Which of P, Q, G, T1 and T2 are needed: 7 electrons in 8 orbitals of the radical cation of selenoformaldehyde

CH₂Se⁺, the radical cation of selenoformaldehyde (SMILES C=[Se]). It lies in the yz plane. Bond lengths in Å: C–Se 1.71. We keep 7 electrons in 8 localized ROHF/def2-SVP orbitals of the doublet, and freeze the other 34. Filled in the mean field: 1 = σ(C–Se), 2 = s(Se), 3 = πx(C–Se). Half filled: 4 = py(Se). Empty: 5 = πx*(C–Se), 6 = σ*(C–Se), 7 = outer sd(Se), 8 = outer dxy(Se). Outer orbitals lie beyond the valence shells.

H = Σ h_pq E_pq + ½ Σ (pq|rs)(E_pq E_rs − δ_qr E_ps), where E_pq = a_p†a_q + b_p†b_q, and a and b annihilate up and down electrons. Our bounds are for this finite model, defined by these rounded integrals, with h_pq = h_qp, (pq|rs) = (qp|rs) = (rs|pq) and all others zero. Repulsion integrals under 15 were replaced by their mean field. All energies are in millihartree.
h11 = −3647, h22 = −3288, h33 = −2906, h44 = −2872, h55 = −2577, h66 = −2610, h77 = −2192, h88 = −2279, h12 = −236, h16 = 81, h17 = 19, h26 = 172, h27 = 140, h35 = 99, h67 = 65
(11|11) = 665, (11|22) = 343, (11|33) = 429, (11|44) = 372, (11|55) = 451, (11|66) = 527, (11|77) = 357, (11|88) = 375, (22|22) = 528, (22|33) = 367, (22|44) = 433, (22|55) = 302, (22|66) = 370, (22|77) = 428, (22|88) = 445, (33|33) = 392, (33|44) = 352, (33|55) = 375, (33|66) = 389, (33|77) = 362, (33|88) = 382, (44|44) = 433, (44|55) = 304, (44|66) = 363, (44|77) = 403, (44|88) = 425, (55|55) = 467, (55|66) = 416, (55|77) = 302, (55|88) = 314, (66|66) = 476, (66|77) = 352, (66|88) = 366, (77|77) = 412, (77|88) = 411, (88|88) = 459
(13|13) = 47, (14|14) = 19, (15|15) = 24, (16|16) = 115, (23|23) = 53, (24|24) = 88, (25|25) = 33, (26|26) = 48, (27|27) = 42, (28|28) = 41, (34|34) = 17, (35|35) = 104, (36|36) = 23, (37|37) = 46, (38|38) = 52, (46|46) = 22, (47|47) = 59, (48|48) = 71, (56|56) = 28, (57|57) = 17, (58|58) = 23, (67|67) = 15
(11|12) = 25, (11|16) = 76, (11|26) = −76, (11|27) = −16, (11|35) = 58, (11|67) = −37, (22|16) = −69, (22|26) = 30, (22|27) = −44, (22|35) = −92, (33|12) = 18, (33|26) = −38, (33|67) = −23, (44|12) = 16, (44|16) = −49, (44|26) = −17, (44|27) = −58, (44|35) = −54, (55|16) = 81, (55|26) = −41, (55|35) = 85, (55|67) = −29, (66|16) = 53, (66|26) = −41, (66|27) = −18, (66|35) = 32, (66|67) = −25, (77|16) = −49, (77|27) = −32, (77|35) = −67, (88|12) = 19, (88|16) = −55, (88|26) = −21, (88|27) = −32, (88|35) = −75
(12|16) = −15, (12|26) = −21, (13|15) = 17, (13|23) = 22, (13|25) = −18, (13|37) = 27, (13|48) = −27, (13|56) = 30, (14|24) = 19, (14|38) = −19, (14|46) = −18, (14|47) = −17, (15|36) = 15, (15|56) = 18, (16|35) = 83, (16|67) = −18, (23|25) = −41, (23|36) = −18, (23|37) = 38, (23|48) = −53, (23|57) = −24, (24|38) = −56, (24|46) = −20, (24|47) = −62, (24|58) = 38, (25|37) = −29, (25|48) = 41, (25|57) = 19, (26|35) = −18, (28|34) = −25, (28|45) = 18, (36|37) = −16, (36|48) = 19, (37|48) = −31, (37|57) = −26, (38|46) = 20, (38|47) = 30, (38|58) = −32, (46|47) = 19, (47|58) = −20, (48|57) = 18

We want the energy E of the lowest doublet to within 7. In which order should the standard conditions be added, and which make others redundant? The variational 2-RDM (two-electron reduced density matrix) lower bound, or bootstrap, is a semidefinite program. Its unknowns are the one- and two-body moments (expectation values), and it minimizes ⟨H⟩ under conditions that the true state meets. The moments that it finds, the minimizer, need not be those of any state. They can be taken real, and averaged over spin rotations and the changes of orbitals' signs that leave H unchanged. For an open shell, averaging over rotations makes the program smaller but the bound weaker. They obey the sum rules ⟨N⟩ = 7, ⟨E_pq N⟩ = 7⟨E_pq⟩ and ⟨S²⟩ = ¾. The usual conditions are ⟨O†O⟩ ≥ 0 for every O that removes two electrons (the P condition), adds two (Q) or moves one (G), and each splits into a singlet and a triplet block by the spin of O. We start with P alone. We leave aside doublet T2, which is by far the largest block. At each step we try several further conditions, and keep the cheapest that meets the target, or else the cheapest that gains at least two thirds as much as the best.

For orbital 1, say, α1 = a1†a1, β1 = b1†b1, α1′ = 1 − α1, n1 = E11, m1 = 2 − n1, q1 = n1 − 1, S1 is its spin, and z1, s1 and d1 project on zero, single and double occupation. A configuration lists the number of electrons in each orbital. The upper bound comes from a truncated configuration-interaction (CI) trial state, here multireference CISD (up to two electrons moved from 22210000 or 22012000), at −14490.719. Its main configurations, with their weights rounded down, are 22210000 93.2%, 22012000 2.7%, 12111100 1.1%, 22111000 0.51%, 21210010 0.37%, 02210200 0.32%. We build several such states with the help of full CI, which is affordable here, and pick one with a small error. Full CI also guides the search, by showing how much is left to gain. Numbers are computed in floating point unless they are called proved. Proved bounds are rounded outwards. Unproved energies and gains can be off by 1 in their last digit, as we round them so that they add up. Working uses the printed numbers, an expectation value given without working uses the unrounded moments, and a 0 may be a small number rounded.

Step 1. P alone gives −17581.467, which leaves a gap of 3090.748. We show a few of the moments, rounded, in units of 10⁻³. We mostly pick ones that differ a lot from the trial state's, or that a test below depends on.
moment | meaning | trial state | minimizer
m2 | holes in s(Se) | 16 | −1438
z1 | σ(C–Se) empty | 4 | −2250
z2 | s(Se) empty | 2 | −2092
m1m2 | holes in σ(C–Se) times holes in s(Se) | 0 | 9842
S1·S2 | spin correlation of σ(C–Se) and s(Se) | 0 | −1668
E21 | an electron from σ(C–Se) to s(Se) | 6 | 429
E61 | an electron from σ(C–Se) to σ*(C–Se) | −34 | 600
Against the trial state, the minimizer changes the terms of H that move no electrons by −2309.34. Among the others, it saves most on moving an electron from σ(C–Se) to σ*(C–Se) (−342.29), then an electron from σ(C–Se) to s(Se) (−172.23), then an electron from s(Se) to σ*(C–Se) (−168.00).

To find the numbered tests, we scan thousands of simple inequalities at the minimizer, and pick a few that it breaks, favouring short ones with a large estimated gain.

(1) This tests a diagonal element of Q on σ(C–Se), with u = a1†b1†.
⟨u†u⟩ = ⟨α1′β1′⟩ = ⟨z1⟩ = −2250, which is impossible. The trial state gives 3.8.

(2) This tests the spins and occupations of σ(C–Se) and s(Se) with the G operators u = a2†a1 and v = b2†b1.
⟨u†u⟩ = ⟨α1α2′⟩ = ⟨½ m2 − ¼ m1m2 − ⅓ S1·S2⟩ = ½(−1438) − ¼(9842) − ⅓(−1668) = −2623.5, which is already impossible
⟨v†v⟩ = ⟨β1β2′⟩ = ⟨½ m2 − ¼ m1m2 − ⅓ S1·S2⟩ = ½(−1438) − ¼(9842) − ⅓(−1668) = −2623.5, which is already impossible
⟨u†v⟩ = ⟨a1†b2†b1a2⟩ = ⟨−⅔ S1·S2⟩ = −⅔(−1668) = 1112
For O = u − v, ⟨O†O⟩ = −2623.5 + (−2623.5) − 2(1112) = −7471, which is impossible. The trial state gives 16.

Erdahl's T1 condition is ⟨O†O + OO†⟩ ≥ 0 for any sum O of products of three annihilators. The three-body terms cancel. T2 is like T1, but for products of a creator followed by two annihilators. Doublet or quartet limits O to that spin.
A condition's cost is its number of Lagrange multipliers: one for an equation or inequality, and r(r + 1)/2 for each spin block with r rows, which makes 6304 for P, Q and G. Its least eigenvalue is that of its matrix at the current minimizer, in the moments' units, with a row for each distinct product of operators. Its gain is the rise in the bound when we add it and solve again.
condition | cost | least eigenvalue | gain
singlet Q | 666 | −2434 | 2414.453
triplet Q | 406 | −1007 | 1802.011
singlet G | 2080 | −8256 | 2854.613
triplet G | 2080 | −4455 | 2684.389
doublet T1 | 14196 | −2470 | 2961.932
quartet T1 | 1596 | −1020 | 1581.669
quartet T2 | 25200 | −4456 | 2750.495
We keep singlet Q, and the gap falls to 676.295.

Step 2.
moment | meaning | trial state | minimizer
m3 | holes in πx(C–Se) | 86 | 1091
m1q4 | holes in σ(C–Se) times excess electrons in py(Se) | 0 | −1791
E21 | an electron from σ(C–Se) to s(Se) | 6 | 644
E53m2 | an electron from πx(C–Se) to πx*(C–Se), times holes in s(Se) | 0 | −1340
E51E13 | electrons from σ(C–Se) to πx*(C–Se) and from πx(C–Se) to σ(C–Se) | −2 | 909

(3) This tests the amplitude for moving an electron from σ(C–Se) to s(Se) with the T1 operators u = a1a5b6, v = a1a3b6 and w = a2a5b6, writing (u,v) for ⟨u†v + vu†⟩.
(u,u) = ⟨α1α5β6 + α1′α5′β6′⟩ = ⟨½ m1 − ¼ m1n5 − ¼ m1n6 + ¼ n5n6 + ⅓ S1·S5 − ⅓ S1·S6 − ⅓ S5·S6⟩ = ½(−196) − ¼(121) − ¼(162) + ¼(245) + ⅓(−156) − ⅓(−176) − ⅓(19) ≈ −107, which is already impossible
(v,v) = ⟨α1α3β6 + α1′α3′β6′⟩ = ⟨½ n6 + ¼ m1m3 − ¼ m1n6 − ¼ m3n6 + ⅓ S1·S3 − ⅓ S1·S6 − ⅓ S3·S6⟩ = ½(260) + ¼(−1146) − ¼(162) − ¼(495) + ⅓(−317) − ⅓(−176) − ⅓(−12) ≈ −364, which is already impossible
(w,w) = ⟨α2α5β6 + α2′α5′β6′⟩ = ⟨½ m2 − ¼ m2n5 − ¼ m2n6 + ¼ n5n6 + ⅓ S2·S5 − ⅓ S2·S6 − ⅓ S5·S6⟩ = ½(177) − ¼(33) − ¼(−39) + ¼(245) + ⅓(57) − ⅓(−102) − ⅓(19) ≈ 198
(u,v) = ⟨−a5†a3α1′ + a5†a3β6⟩ = ⟨−⅙ E53m1 + ⅓ E53n6 − ⅙ E51E13 + ⅙ E63E56⟩ = −⅙(910) + ⅓(−10) − ⅙(909) + ⅙(62) ≈ −296
(u,w) = ⟨−a2†a1 + a2†a1α5 + a2†a1β6⟩ = ⟨−½ E21 + ⅙ E21n5 + ⅓ E21n6 − ⅙ E51E25 + ⅙ E61E26⟩ = −½(644) + ⅙(−675) + ⅓(72) − ⅙(1362) + ⅙(413) ≈ −569
(v,w) = ⟨a2†a5†a3a1⟩ = ⟨⅙ E21E53 − ⅙ E51E23⟩ = ⅙(760) − ⅙(−739) ≈ 250
For O = 4u + 3v + 2w, (O,O) = 16(−107) + 9(−364) + 4(198) + 24(−296) + 16(−569) + 12(250) = −17404, which is impossible. The trial state gives 222.

(4) This tests the amplitude for moving an electron from πx(C–Se) to πx*(C–Se) with the T2 operators u = b2†a1a3, v = b2†a1a5 and w = b2†a2a5.
(u,u) = ⟨α1β2′α3 + α1′β2α3′⟩ = ⟨½ m2 − ¼ m1m2 + ¼ m1m3 − ¼ m2m3 + ⅓ S1·S2 + ⅓ S1·S3 + ⅓ S2·S3⟩ = ½(177) − ¼(−392) + ¼(−1146) − ¼(1086) + ⅓(−163) + ⅓(−317) + ⅓(259) ≈ −445, which is already impossible
(v,v) = ⟨α1β2′α5 + α1′β2α5′⟩ = ⟨½ m1 − ¼ m1m2 − ¼ m1n5 + ¼ m2n5 + ⅓ S1·S2 + ⅓ S1·S5 + ⅓ S2·S5⟩ = ½(−196) − ¼(−392) − ¼(121) + ¼(33) + ⅓(−163) + ⅓(−156) + ⅓(57) ≈ −109, which is already impossible
(w,w) = ⟨α2β2′α5 + α2′β2α5′⟩ = ⟨½ m2 − z2 + ⅔ S2·S5⟩ = ½(177) − 61 + ⅔(57) = 65.5
(u,v) = ⟨−a5†a3α1′ + a5†a3β2′⟩ = ⟨−⅙ E53m1 + ⅓ E53m2 − ⅙ E51E13 − ⅙ E52E23⟩ = −⅙(910) + ⅓(−1340) − ⅙(909) − ⅙(−1333) ≈ −528
(u,w) = ⟨a2†a5†a3a1⟩ = ⟨⅙ E21E53 − ⅙ E51E23⟩ = ⅙(760) − ⅙(−739) ≈ 250
(v,w) = ⟨−a2†a1 + a2†a1β2′ + a2†a1α5⟩ = ⟨−½ E21 + ½ m2E21 + ⅙ E21n5 − ⅙ E51E25⟩ = −½(644) + ½(9) + ⅙(−675) − ⅙(1362) = −657
For O = 2u + 2v + w, (O,O) = 4(−445) + 4(−109) + 65.5 + 8(−528) + 4(250) + 4(−657) = −8002.5, which is impossible. The trial state gives 67.

condition | cost | least eigenvalue | gain
triplet Q | 406 | −766 | 402.750
singlet G | 2080 | −1707 | 617.710
triplet G | 2080 | −767 | 400.978
doublet T1 | 14196 | −823 | 617.412
quartet T1 | 1596 | −874 | 486.019
quartet T2 | 25200 | −1182 | 603.307
We keep quartet T1, and the gap falls to 190.276.

Step 3.
moment | meaning | trial state | minimizer
m3 | holes in πx(C–Se) | 86 | 324
n5 | electrons in πx*(C–Se) | 81 | 301
n5n6 | electrons in πx*(C–Se) times electrons in σ*(C–Se) | 16 | 310
S5·S8 | spin correlation of πx*(C–Se) and outer dxy(Se) | −1 | −18
E61E53 | electrons from σ(C–Se) to σ*(C–Se) and from πx(C–Se) to πx*(C–Se) | −196 | −888

(5) This tests the amplitude for moving two electrons from σ(C–Se) and πx(C–Se) to πx*(C–Se) and σ*(C–Se) with the G operators u = a1†a6, v = a5†a3 and w = b5†b3.
⟨u†u⟩ = ⟨α1′α6⟩ = ⟨¼ m1n6 − ⅓ S1·S6⟩ = ¼(215) − ⅓(2) ≈ 53
⟨v†v⟩ = ⟨α3α5′⟩ = ⟨1 − ½ m3 − ½ n5 + ¼ m3n5 − ⅓ S3·S5⟩ = 1000 − ½(324) − ½(301) + ¼(444) − ⅓(6) = 796.5
⟨w†w⟩ = ⟨β3β5′⟩ = ⟨1 − ½ m3 − ½ n5 + ¼ m3n5 − ⅓ S3·S5⟩ = 1000 − ½(324) − ½(301) + ¼(444) − ⅓(6) = 796.5
⟨u†v⟩ = ⟨−a5†a6†a3a1⟩ = ⟨−⅙ E51E63 + ⅙ E61E53⟩ = −⅙(408) + ⅙(−888) = −216
⟨u†w⟩ = ⟨a6†b5†b3a1⟩ = ⟨⅙ E51E63 + ⅓ E61E53⟩ = ⅙(408) + ⅓(−888) = −228
⟨v†w⟩ = ⟨a3†b5†b3a5⟩ = ⟨−⅔ S3·S5⟩ = −⅔(6) = −4
For O = 5u + v + w, ⟨O†O⟩ = 25(53) + 796.5 + 796.5 + 10(−216) + 10(−228) + 2(−4) = −1530, which is impossible. The trial state gives 1182.

(6) An odd number of electrons in πx*(C–Se), σ*(C–Se) and outer dxy(Se) leaves a net spin. With Y = n5 − n6 + n8 − 1 and T = S5 + S6 + S8, Y + 2Tz is odd, so its square is at least 1, and averaging over rotations gives 3Y² + 4T² ≥ 3.
⟨Y²⟩ = ⟨1 − n5 + 3 n6 − n8 + 2 d5 + 2 d6 + 2 d8 − 2 n5n6 + 2 n5n8 − 2 n6n8⟩ = 1000 − 301 + 3(134) − 50 + 2(93) + 2(61) + 2(13) − 2(310) + 2(37) − 2(14) = 811
⟨T²⟩ = ⟨¾ s5 + ¾ s6 + ¾ s8 + 2 S5·S6 + 2 S5·S8 + 2 S6·S8⟩ = ¾(115) + ¾(12) + ¾(24) + 2(−14) + 2(−18) + 2(−9) ≈ 31
⟨3Y² + 4T² − 3⟩ = 3(811) + 4(31) − 3000 = −443, which is impossible. The trial state gives 167.

condition | cost | least eigenvalue | gain
triplet Q | 406 | −7.3 | 0.534
singlet G | 2080 | −402 | 159.612
triplet G | 2080 | −43 | 30.601
doublet T1 | 14196 | −206 | 141.173
quartet T2 | 25200 | −201 | 120.417
The last addition has cut the gain of triplet Q from 402.750 to 0.534. We keep singlet G, and the gap falls to 30.664.

Step 4.
moment | meaning | trial state | minimizer
d6 | σ*(C–Se) doubly occupied | 5 | 13
S1·S6 | spin correlation of σ(C–Se) and σ*(C–Se) | −8 | −14
S3·S4 | spin correlation of πx(C–Se) and py(Se) | 1 | 22
S4·S5 | spin correlation of py(Se) and πx*(C–Se) | −1 | 15
E61² | a pair from σ(C–Se) to σ*(C–Se) | −116 | −176
Against the trial state, the minimizer changes the terms of H that move no electrons by +39.41. Among the others, it saves most on moving a pair from σ(C–Se) to σ*(C–Se) (−6.95), then an electron from σ(C–Se) to σ*(C–Se) (−6.53), then an electron from s(Se) to outer sd(Se) (−6.45).

(7) This tests the spins and occupations of σ(C–Se), πx*(C–Se) and σ*(C–Se) with the T2 operators u = b6†a5a6 and v = b1†a1a5.
(u,u) = ⟨α5α6β6′ + α5′α6′β6⟩ = ⟨½ n6 − d6 + ⅔ S5·S6⟩ = ½(33) − 13 + ⅔(−10) ≈ −3.2, which is already impossible
(v,v) = ⟨α1β1′α5 + α1′β1α5′⟩ = ⟨½ m1 − z1 + ⅔ S1·S5⟩ = ½(33) − 9 + ⅔(7) ≈ 12.2
(u,v) = ⟨a1†b6†b1a6⟩ = ⟨−⅔ S1·S6⟩ = −⅔(−14) ≈ 9.3
For O = 2u − v, (O,O) = 4(−3.2) + 12.2 − 4(9.3) ≈ −38, which is impossible. The trial state gives 7.1.

(8) This tests the spins and occupations of πx(C–Se), py(Se) and πx*(C–Se) with the T1 operators u = a3b4a5, v = b3a4a5 and w = a3a4b5.
(u,u) = ⟨α3β4α5 + α3′β4′α5′⟩ = ⟨¼ m3 + ¼ n5 − ¼ m3q4 − ¼ m3n5 + ¼ q4n5 − ⅓ S3·S4 + ⅓ S3·S5 − ⅓ S4·S5⟩ = −9, which is already impossible
(v,v) = ⟨β3α4α5 + β3′α4′α5′⟩ = ⟨¼ m3 + ¼ n5 − ¼ m3q4 − ¼ m3n5 + ¼ q4n5 − ⅓ S3·S4 − ⅓ S3·S5 + ⅓ S4·S5⟩ = 8
(w,w) = ⟨α3α4β5 + α3′α4′β5′⟩ = ⟨¼ m3 + ¼ n5 − ¼ m3q4 − ¼ m3n5 + ¼ q4n5 + ⅓ S3·S4 − ⅓ S3·S5 − ⅓ S4·S5⟩ = 13
(u,v) = ⟨−a3†b4†b3a4⟩ = ⟨⅔ S3·S4⟩ = 15
(u,w) = ⟨−a4†b5†b4a5⟩ = ⟨⅔ S4·S5⟩ = 10
(v,w) = ⟨−a3†b5†b3a5⟩ = ⟨⅔ S3·S5⟩ = −7
For O = 3u − 2v − w, (O,O) = 9(−9) + 4(8) + 13 − 12(15) − 6(10) + 4(−7) = −304, which is impossible. The trial state gives 54.

condition | cost | least eigenvalue | gain
triplet Q | 406 | 1.1 | 0.000
triplet G | 2080 | −12 | 7.617
doublet T1 | 14196 | −25 | 14.384
quartet T2 | 25200 | −17 | 16.461
We keep doublet T1, and the gap falls to 16.280.

Step 5.
moment | meaning | trial state | minimizer
d7 | outer sd(Se) doubly occupied | 1 | 4
m3 | holes in πx(C–Se) | 86 | 126
n5 | electrons in πx*(C–Se) | 81 | 118
E61 | an electron from σ(C–Se) to σ*(C–Se) | −34 | −38
E41E64 | electrons from σ(C–Se) to py(Se) and from py(Se) to σ*(C–Se) | 47 | 93

(9) This tests the amplitude for moving a pair from σ(C–Se) to σ*(C–Se) with the G operators u = b1†a6, v = b4†a4 and w = b6†a1.
⟨u†u⟩ = ⟨β1′α6⟩ = ⟨¼ m1n6 + ⅓ S1·S6⟩ = ¼(32) + ⅓(−11) ≈ 4.3
⟨v†v⟩ = ⟨α4β4′⟩ = ⟨½ s4⟩ = ½(984) = 492
⟨w†w⟩ = ⟨α1β6′⟩ = ⟨1 − ½ m1 − ½ n6 + ¼ m1n6 + ⅓ S1·S6⟩ = 1000 − ½(27) − ½(32) + ¼(32) + ⅓(−11) ≈ 975
⟨u†v⟩ = ⟨−a6†b4†b1a4⟩ = ⟨−⅙ E61 − ⅙ E61q4 − ⅓ E41E64⟩ = −⅙(−38) − ⅙(1) − ⅓(93) ≈ −24.8
⟨u†w⟩ = ⟨−a6†b6†b1a1⟩ = ⟨−½ E61²⟩ = −½(−143) = 71.5
⟨v†w⟩ = ⟨−a4†b6†b4a1⟩ = ⟨−⅙ E61 − ⅙ E61q4 − ⅓ E41E64⟩ = −⅙(−38) − ⅙(1) − ⅓(93) ≈ −24.8
For O = 16u + v − w, ⟨O†O⟩ = 256(4.3) + 492 + 975 + 32(−24.8) − 32(71.5) − 2(−24.8) ≈ −464, which is impossible. The trial state gives 447.

(10) An odd number of electrons in py(Se) leaves a net spin. With Y = q4 and T = S4 + 2 S7, Y + 2Tz is odd, so 3Y² + 4T² ≥ 3.
⟨Y²⟩ = ⟨1 − s4⟩ = 1000 − 984 = 16
⟨T²⟩ = ⟨¾ s4 + 3 s7 + 4 S4·S7⟩ = ¾(984) + 3(3) + 4(−6) = 723
⟨3Y² + 4T² − 3⟩ = 3(16) + 4(723) − 3000 = −60, which is impossible. The trial state gives 65.

condition | cost | least eigenvalue | gain
triplet Q | 406 | 0.24 | 0.000
triplet G | 2080 | −4.3 | 3.314
quartet T2 | 25200 | −6.2 | 5.155
We keep quartet T2, and the gap falls to 11.125.

We stop here, at our limit of five steps.

The bound falls short of the target.

T2′ extends T2 by letting each of its two squares add its own single annihilators, on any of the same orbitals, to O.
We are left with singlet P, triplet P, singlet Q, quartet T1, singlet G, doublet T1 and quartet T2, which cost 44810 and leave 11.125. For comparison, P, Q and G leave 25.552, and all nine blocks leave 10.284. Adding all of T2′ to those, at a cost of 164856, would leave 1.985.

For the member of the multiplet with Sz = S, which S₊ annihilates, instead of the average over rotations, P, Q and G alone would cost 18200 and leave an energy gap of 16.158.

For the conditions that we kept, the Lagrange multipliers write H as a constant plus terms with nonnegative expectation values (a sum-of-squares certificate, too long to print). Rounding them and the trial state, checking in exact arithmetic and rounding the result outwards proves −14501.844 ≤ E ≤ −14490.719.
Evaluating the certificate in the trial state shows where the remaining gap is, rounded so as to add up: 0.935 in singlet P, 0.180 in triplet P, 0.432 in singlet Q, 0.023 in quartet T1, 3.243 in singlet G, 3.299 in doublet T1 and 3.013 in quartet T2. Full CI gives −14491.762, so 1.043 of the gap is the trial state's own error.